Casimir bounds for spins 1 on a ring of 4 with a dangling site on each vertex

All 8 sites have spin s = 1. H = Σ J Sᵢ·Sⱼ over 8 bonds:
J = 2 on 1–2, 1–4, 2–3, 3–4
J = −1 on 1–5, 2–6, 3–7, 4–8
Bound E₀, the lowest of its 6561 energies, by splitting H into solvable pieces.

Bounds are rounded outwards (lower ones down, upper ones up). Gaps, the slack and its shares come from the printed numbers.

If H is a sum of pieces, E₀ is at least the sum of their lowest eigenvalues. S(A) sums the spins on the sites A, so S(A)² = Σ s(s+1) + 2Σ Sᵢ·Sⱼ. Two such spins of sizes a and b, coupled to c (written a ⊗ b → c), have S(A)·S(B) = [c(c+1) − a(a+1) − b(b+1)]/2. Images are under the 8 symmetries generated by (2 4)(6 8) and (1 2)(3 4)(5 6)(7 8).

Minimizing each bond, E₀ ≥ −4×2×1×(1 + 1) − 4×1×1 = −20. That would need S₁·S(2,4) = −2×2 = −4, below its minimum −3.

A star is a site with some of its neighbours. A linear program shares the couplings among stars:
  S₁·S(2,4) ≥ −1×(2 + 1) = −3; likewise S₂·S(1,3), S₃·S(2,4) and S₄·S(1,3)
  −S₁·S₅ ≥ −1×1 = −1; likewise S₂·S₆, S₃·S₇ and S₄·S₈
Pairs in several pieces get their full J: 2×1 = 2 on 1–2 (and pairs equivalent by symmetry). So E₀ ≥ −4×3 − 4×1 = −16. Bicliques such as S(1,3)·S(2,4) gain nothing.

Any state's mean energy bounds E₀ from above. A collinear state with 2, 4, 6, 8 down satisfies every bond and gives −4×2 − 4×1 = −12. In a coupled state Sᵢ acts as gᵢS(A) (projection theorem), with g = 1 at first. Joining A to B adds the energy K times the product S(A)·S(B), where K = Σ J gᵢgⱼ over the bonds between them:
  Align S(1,3,5,7) to 4: g = 1/4, inner bonds −2×1×1 = −2.
  Align S(2,4,6,8) to 4: g = 1/4, inner bonds −2×1×1 = −2.
  S(1,3,5,7) with S(2,4,6,8), 4 ⊗ 4 → 0: product (0 − 20 − 20)/2 = −20, K = 4×2×(1/4)×(1/4) = 0.5, energy −10.
So E₀ ≤ −2×2 − 10 = −14, with S = 0.

method | certified E₀ | relative gap to −14.694
8 bonds | ≥ −20.000 | 36%
+ 16 stars | ≥ −16.000 | 8.9%
+ 1 biclique | ≥ −16.000 | 8.9%
+ mixtures of S(A)², S(B)², S(A)·S(B) (<0.1 s) | ≥ −16.000 | 8.9%
SDP, ⟨O†O⟩ ≥ 0 for O linear in the spins (7 moments, <0.1 s) | ≥ −24.001 | 63%
SDP, O quadratic (78 moments, <0.1 s) | ≥ −14.755 | 0.42%
collinear | ≤ −12.000 | 18%
coupled | ≤ −14.000 | 4.7%
diagonalization (blocks ≤ 280, <0.1 s) | −14.695 to −14.694 | 0

Uncertified ⟨Sᵢ·Sⱼ⟩, averaged over images, in the ground state (coupled state in brackets): −1.388 (−1.250) on 1–2, 0.898 (1.000) on 1–5. The last split's slack, −14.694 + 16 = 1.306, divides among its pieces by how far their means in that state (from unrounded correlations) exceed their minima:
piece | mean | minimum | share with images
S₁·S(2,4) | −2.776 | −3 | 69%
−S₁·S₅ | −0.898 | −1 | 31%

Diagonalization finds S = 0 for the ground state. It puts other total spins, led by 1, above −14.571, so at least 0.123 higher.